Two-orbital bosons with pair exchange on the diamond chain at filling 1

Each site of the infinite diamond chain (each hub A is linked to the next through two B sites, which share a rung) holds any number of bosons a and b, with n = n_a + n_b. An A site (1/3 of all) has 4 side bonds, and a B site has 2 side bonds and 1 rung bond.
H = −Σ_side K_ij − ¼ Σ_rung K_ij + Σ u_i, with K_ij = a_i†a_j + b_i†b_j + h.c. and u = 12n(n − 1) − 2(a†² + b†²)(a² + b²).
Bound e, the lowest energy per site at mean density ⟨n⟩ = 1.

Bounds and percentage ranges are rounded outwards (lower ends down, upper ends up). Gaps and other percentages come from the printed numbers.

Anderson's bound writes H as a sum of overlapping cluster Hamiltonians h, each at least its lowest level. A chemical potential handles the density: replacing u by v = u − 8n shifts e by −8. Each h conserves N = Σ n, so small N can be diagonalized (levels at or near the minimum are rounded down, to certified floors). For the tail of large N, h is bounded by a sum of one-site floors, since ±K_ij ≤ n_i + n_j, and (a†² + b†²)(a² + b²) ≤ n² gives u ≥ −12n + 10n².
A side bond, from A to B, has h = −K₁₂ + ¼v₁ + (4/9)v₂. For N = 0…3 the lowest levels are 0, −4.045, −6.2007, −4.651. For whole n the floor is 2.5n² − 6n ≥ 5n − 12 on A and (40/9)n² − (89/9)n ≥ 5n − 12 on B, so h ≥ 5N − 24, which is at least −4 from N = 4 on.
A rung bond has h = −¼K₁₂ + (1/9)(v₁ + v₂). For N = 0…2 the lowest levels are 0, −1.139, −1.9088. For whole n the floor is (10/9)n² − (89/36)n ≥ 0.85n − 199/90 on each end, so h ≥ 0.85N − 199/45, which is at least −1.8723 from N = 3 on.
So e ≥ 8 + 4/3 × (−6.2007) + 1/3 × (−1.9088) ≥ −0.904.

For the star of bonds around an A site, let h be 0.86u − 6.28n at the centre, plus the mean of 0.66u − 3.28n − 2.48K over its 4 side neighbours. For N = 0…9 the lowest levels are 0, −6.548, −7.893, −8.915, −9.748, −10.2951, −9.042, −7.42, −5.573, −3.224. For whole n the floor is 8.6n² − 19.08n ≥ 3n − 13.48 on the centre and 1.65n² − 3.42n ≥ 3n − 6.24 on each of 4 tips, so h ≥ 3N − 38.44, which is at least −8.44 from N = 10 on.
For the star of bonds around a B site, let h be 0.66u − 5.08n at the centre, plus the mean of 0.07u − 0.215n − 0.76K over its 2 side neighbours, plus 0.01u + 0.01n − 0.125K for its rung neighbour. For N = 0…7 the lowest levels are 0, −5.14, −5.401, −5.5181, −5.519, −5.356, −5.059, −4.656, and none is below −4.166 from there to N = 11. For whole n the floor is 6.6n² − 13.885n ≥ 0.9n − 8.185 on the centre, 0.35n² − 0.9075n ≥ 0.9n − 2.2725 on each of 2 tips and 0.1n² − 0.235n ≥ 0.9n − 3.21 on one tip, so h ≥ 0.9N − 15.94, which is at least −5.14 from N = 12 on.
The stars add up to H with u replaced by u − 6.71n, so e ≥ 6.71 + 1/3 × (−10.2951) + 2/3 × (−5.519) ≥ −0.402.

Trial states bound e from above. The best Gutzwiller product of one-site states that was found has n = 1. On-site energy 0 and hopping 0 give e ≤ 0.000. Products of clusters of 2 sites, holding 1/4 of the side bonds and 1/2 of the rung bonds, give −0.084. A pair gas starts from n = 1 everywhere, each site in its lowest state, with energy 0. Exciting a bond to the normalized first-order correction to its two sites costs Δ = 240/13, with matrix element τ = 1.961 and 0.4903 on side and rung bonds. Let ψ be the square root of a distribution that excites disjoint bonds with weight y² each, y = 0.1 and 0.025. As ψ ≥ 0 and no off-diagonal element of H is positive, other hops can be dropped, and a bond that is excited with probability w adds at most w(Δ − 2τ/y). The monomer–dimer recursion gives w ≥ 0.009520 and 0.0006009. With 4/3 and 1/3 bonds per site that adds at most −0.267, so e ≤ −0.267. Matrix-product states of bond dimension 2, 4, 8 and 12 give −0.144, −0.291, −0.308 and −0.309.

In the table, a cluster's bonds first have equal weights within a class, each with its share of its ends. Then each u, n and bond gets its own weight. The chemical potential is optimized for every entry. Sectors up to the listed N (lower for a row's smaller clusters) are certified one by one, on symmetric states, which hold the lowest level by Perron–Frobenius. A star's rim is the bonds among its tips. Gaps from the reweighted bounds to −0.309 are relative to T = 0.655, the size of the hopping energy in the matrix-product state.
clusters | sites | N ≤ | states in the largest sector | e ≥ (equal) | e ≥ (reweighted) | gap | seconds
bonds | 2, 2 | 18 | 1330 | −0.904 | −0.902 | 91% | 0.9
pairs of adjacent bonds of one class + rung bonds | 3, 3, 2 | 7 | 416 | −0.616 | −0.560 | 38% | 0.5
triangles | 3 | 7 | 416 | −0.612 | −0.612 | 46% | 0.1
two triangles on one bond | 4 | 8 | 1859 | −0.452 | −0.452 | 22% | 0.2
stars | 5, 4 | 12 | 17426 | −0.450 | −0.401 | 14% | 7
stars with their rims | 5, 4 | 10 | 13592 | −0.440 | −0.401 | 14% | 2

Once averaged over the lattice's symmetries, a state has the same ⟨n⟩, ⟨u⟩ and ⟨K⟩ throughout each class, and reweighting exploits that. The optimum of the equally weighted stars with their rims has these uncertified averages:
part | averages | its best share of the class's u or K
α: 1 A site of degree 4 | ⟨n⟩ = 1.00, ⟨u⟩ = 0.81 | 0.85
β: 4 B sites of degree 2 | ⟨n⟩ = 1.00, ⟨u⟩ = 0.29 | 0.33
4 side bonds α–β | ⟨K⟩ = 0.64 | 0.61
2 rung bonds β–β | ⟨K⟩ = 0.38 | <0.01
γ: 2 B sites of degree 3 | ⟨n⟩ = 1.00, ⟨u⟩ = 0.48 | 0.67
δ: 2 A sites of degree 2 | ⟨n⟩ = 1.00, ⟨u⟩ = 0.56 | 0.15
4 side bonds γ–δ | ⟨K⟩ = 0.70 | 0.39
1 rung bond γ–γ | ⟨K⟩ = 0.41 | 1.00
After reweighting, ⟨u⟩ = 0.71 on A sites, ⟨u⟩ = 0.37 on B sites, ⟨K⟩ = 0.64 on side bonds and ⟨K⟩ = 0.36 to 0.42 on rung bonds. Leaving the weights of n, of u or of the bonds unoptimized gives −0.422, −0.439 or −0.413. With all weights free, also making equivalent sites agree on every P(n) up to n = 4 gives −0.398. Thus −0.398 ≤ e ≤ −0.309, and the Gutzwiller bound is too high by 47% to 61% of T.

With the hopping scaled by s, using reweighted two triangles on one bond:
s | e ≥ | Gutzwiller e ≤
1/4 | −0.026 | 0.000
1/2 | −0.107 | 0.000
3/4 | −0.247 | 0.000
5/4 | −0.725 | −0.045
3/2 | −1.064 | −0.245
2 | −1.910 | −0.928
As e is concave in s, the true hopping energy at s = 1 is at least (−1.064 + 0.309)/0.5 = −1.51 and at most (−0.309 + 0.107)/0.5 = −0.404.